Weighted clusters for the spin-1/2 XXZ model on the pendant-spin square-kagome lattice, J = (1, 1, 1, 1), Δ = −0.25

Spins 1/2 sit on the infinite square-kagome lattice with one extra site hanging from every site. Its 2D cell has twelve sites (A1, A2, B1 to B4, C1, C2, D1 to D4), and B3(0,−1) is B3 shifted by (0,−1) cells. Each cell's 18 bonds form four symmetry classes:
class 1, J₁ = 1: A1–B1, A1–B2, A1–B3(0,−1), A1–B4(0,−1), A2–B1(−1,0), A2–B2, A2–B3(−1,0), A2–B4 (making a connected net)
class 2, J₂ = 1: B1–B2, B1–B3, B2–B4, B3–B4 (making squares)
class 3, J₃ = 1: A1–C2, A2–C1 (to the pendant sites, making dimers)
class 4, J₄ = 1: B1–D1, B2–D3, B3–D4, B4–D2 (to the pendant sites, making dimers)
H = Σ J (SˣᵢSˣⱼ + SʸᵢSʸⱼ + Δ SᶻᵢSᶻⱼ) counts each bond once, with Δ = −0.25 and ħ = 1. Bound the ground-state energy per site, e.

Bounds are rounded outwards (lower ones down, upper ones up). Unless stated otherwise, gaps and percentages come from the printed numbers.

Let t₁, t₂, t₃, t₄ be the means of ⟨SˣSˣ + SʸSʸ⟩ over each class and z₁, z₂, z₃, z₄ those of ⟨SᶻSᶻ⟩ over each class. Then e = (2/3)t₁ + (1/3)t₂ + (1/6)t₃ + (1/3)t₄ − (1/6)z₁ − (1/12)z₂ − (1/24)z₃ − (1/12)z₄. One bond splits by its total Sᶻ, with levels −0.4375, 0.5625, −0.0625. Term by term, e ≥ −(3/2) × 0.4375 > −0.6563.

Any state bounds e from above. These repeat a unit along the given cell vectors, perhaps with commuting or disjoint gates on top, so that interval arithmetic can evaluate them on the infinite lattice.
optimized unit | repeated by | e ≤
twelve unentangled spins | (1,0) (0,1) | −0.25 + 10⁻⁶
twelve spins with 18 commuting gates exp(−iθSᶻSᶻ), one a bond, in local axes | (1,0) (0,1) | −0.2691
one 12-site cluster | (1,0) (0,1) | −0.2828
one 12-site cluster joined by two 4-site gates | (1,0) (0,1) | −0.2910

For Anderson's cluster bound, spread one cell's total couplings, 8 for t₁, 4 for t₂, 2 for t₃, 4 for t₄, −2 for z₁, −1 for z₂, −0.5 for z₃ and −1 for z₄, over the matching terms in a cluster, to make an operator W. Averaged over its symmetry copies, ⟨W⟩ = 12e in the ground state, so e ≥ λ/12 for its lowest eigenvalue λ. The weights can be tuned, and other terms added with weights that cancel over equivalent places, since neither changes that average. These are five of 32 clusters tried with tuned weights, each the best trade-off of bound and simplicity in its size range, except IV, picked as a weaker contrast:
I, a class-1 bond with five of its seven neighbours: A1, B1, B2, B3, A2(1,0), C2, D1
II, a class-1 bond with its seven neighbours: A1, B1, B2, B3, A2(1,0), B3(0,−1), B4(0,−1), C2, D1
III, a triangle with its nine neighbours: A1, B1, B2, C2, B3, B4, A2, A2(1,0), B3(0,−1), B4(0,−1), D1, D3
IV, D1 with its one neighbour and ten further sites: D1, B1, B2, B3, B4, D2, A1, A2(1,0), D3, D4, C2, C1(1,0)
V, a triangle with its nine neighbours and two further sites: A1, B1, B2, C2, B3, B4, A2, A2(1,0), B3(0,−1), B4(0,−1), D1, D3, D2(0,−1), D4(0,−1)

The table has certified lower bounds on e, with the number of free weights in brackets. The gap is from a row's best bound to the best trial state's energy, relative to that energy's magnitude, 0.2910.
cluster | sites | bonds by class | equal weights | tuned weights | added pair terms | added four-site terms | gap | seconds
I | 7 | 4+2+1+1 | −0.3358 | −0.3111 (8) | −0.3109 (16) | −0.3102 (87) | 6.6% | 0.5
II | 9 | 6+3+1+1 | −0.3407 | −0.3085 (14) | −0.3082 (30) | not run | 5.9% | 0.7
III | 12 | 8+5+1+2 | −0.3444 | −0.3042 (12) | −0.3039 (22) | not run | 4.4% | 3
IV | 12 | 4+4+2+4 | −0.3442 | −0.3089 (8) | −0.3069 (38) | not run | 5.5% | 5
V | 14 | 8+5+1+4 | −0.3362 | −0.3029 (14) | −0.3021 (36) | not run | 3.8% | 20
On V, tuned weights close 74% of the gap from −0.3362 and added pair terms 1.8%.

Number the sites of IV from 1 to 12. Each row's terms share its weight evenly.
for | terms | equal weight | mean in a ground state of that W | tuned weight
t₁ | 2–7, 2–8 | 4 | −0.267 | 4.77
t₁ | 3–7, 4–8 | 4 | −0.274 | 3.23
t₂ | 2–3, 2–4 | 2 | 0.151 | 3.97
t₂ | 3–5, 4–5 | 2 | −0.241 | 0.03
t₃ | 7–11, 8–12 | 2 | −0.319 | 2
t₄ | 1–2 | 1 | −0.352 | 2.21
t₄ | 3–9, 4–10 | 2 | −0.359 | 1.76
t₄ | 5–6 | 1 | −0.370 | 0.03
z₁ | 2–7, 2–8 | −1 | −0.062 | −0.95
z₁ | 3–7, 4–8 | −1 | −0.065 | −1.05
z₂ | 2–3, 2–4 | −0.5 | 0.017 | −1.1
z₂ | 3–5, 4–5 | −0.5 | −0.036 | 0.1
z₃ | 7–11, 8–12 | −0.5 | −0.076 | −0.5
z₄ | 1–2 | −0.25 | −0.111 | 0.66
z₄ | 3–9, 4–10 | −0.5 | −0.114 | −1.63
z₄ | 5–6 | −0.25 | −0.122 | −0.03
Equal weights let t₂ be −0.241 on 3–5 but 0.151 on the equivalent 2–3. Tuning gives these two terms the weights 0.015 and 2.0, and both means become −0.104 in a mixture of the tuned W's lowest states. For total Sᶻ = 0, 1, 2, 3, 4, W's lowest levels are −3.7065, −3.7062, −3.6499, −3.5700, −3.2931, and no other sector goes below the least of them. With these rounded weights, interval Cholesky factorization proves W ≥ −3.7066, so e ≥ −0.3089.

That optimum still tells apart operators that the lattice makes equivalent. Added terms equalize the sets (a), (b) and (c) in turn, each the best of up to four tried, using four of the 30 further free weights.
set | added terms | mean just before its turn | weight
(a) | SˣSˣ + SʸSʸ on 1–5 | −0.037 | 0.144
(a) | SˣSˣ + SʸSʸ on 2–6 | −0.034 | 0.023
(a) | SˣSˣ + SʸSʸ on 3–10, 4–9 | −0.114 | −0.167
(b) | SˣSˣ + SʸSʸ on 3–8, 4–7 | 0.071 | 0.193
(b) | SˣSˣ + SʸSʸ on 5–7, 5–8 | 0.001 | −0.193
(c) | SˣSˣ + SʸSʸ on 2–11, 2–12 | 0.123 | −0.307
(c) | SˣSˣ + SʸSʸ on 3–11, 4–12 | 0.144 | 0.307
The 16 earlier weights are now 4.622, 3.378, 4.095, −0.095, 2, 1.82, 2.134, 0.046, −0.874, −1.126, −1.009, 0.009, −0.5, 1.308, −2.263, −0.045. With this rounding, W ≥ −3.6935, so e ≥ −0.3078, a gain of 0.0011. With unrounded weights, the three steps bring 23%, 52% and 25% of the gain. The table's −0.3069 comes from a separate certificate, with all 38 free weights tuned to seven decimals.

The best lower bound is the table's entry for V with added pair terms, whose certificate isn't printed. So −0.3021 ≤ e ≤ −0.2910, which is 0.0410 to 0.0521 below the unentangled state's −0.25. Diagonalizing 12 sites with periods (1,0) (0,1) gives an uncertified −0.2947.
uncertified mean | optimum of cluster V | best trial state | difference × coefficient in e
t₁ | −0.1169 | −0.0758 | 0.0274
t₂ | −0.1228 | −0.1592 | −0.0121
t₃ | −0.4128 | −0.4505 | −0.0063
t₄ | −0.4141 | −0.4103 | 0.0013
z₁ | −0.0120 | −0.0053 | −0.0011
z₂ | −0.0135 | −0.0202 | 0.0006
z₃ | −0.1630 | −0.2006 | 0.0016
z₄ | −0.1648 | −0.1616 | −0.0003
The last column adds up to 0.0111, which is cluster V's gap.

Retuning cluster III, without added terms, at other values of Δ gives these bounds, beside some of its uncertified means:
Δ | e ≥ | z₁ | z₂ | z₃ | z₄
−0.85 | −0.3188 | 0.25 | 0.25 | 0.25 | 0.25
−0.65 | −0.2716 | 0.02 | 0.02 | −0.15 | −0.14
−0.45 | −0.2860 | −0.01 | −0.01 | −0.16 | −0.16
−0.05 | −0.3246 | −0.02 | −0.02 | −0.17 | −0.17
0.15 | −0.3470 | −0.03 | −0.03 | −0.18 | −0.18
0.55 | −0.3978 | −0.04 | −0.04 | −0.19 | −0.19
Used as a trial state at another Δ, the original ground state has energy e + ((2/3)z₁ + (1/3)z₂ + (1/6)z₃ + (1/3)z₄)(Δ + 0.25), which can't be below that row's bound. Since e ≤ −0.2910, Δ = 0.55 gives (2/3)z₁ + (1/3)z₂ + (1/6)z₃ + (1/3)z₄ ≥ (−0.3978 + 0.2910)/0.8 ≥ −0.134 and Δ = −0.65 gives (2/3)z₁ + (1/3)z₂ + (1/6)z₃ + (1/3)z₄ ≤ (−0.2716 + 0.2910)/(−0.4) ≤ −0.048.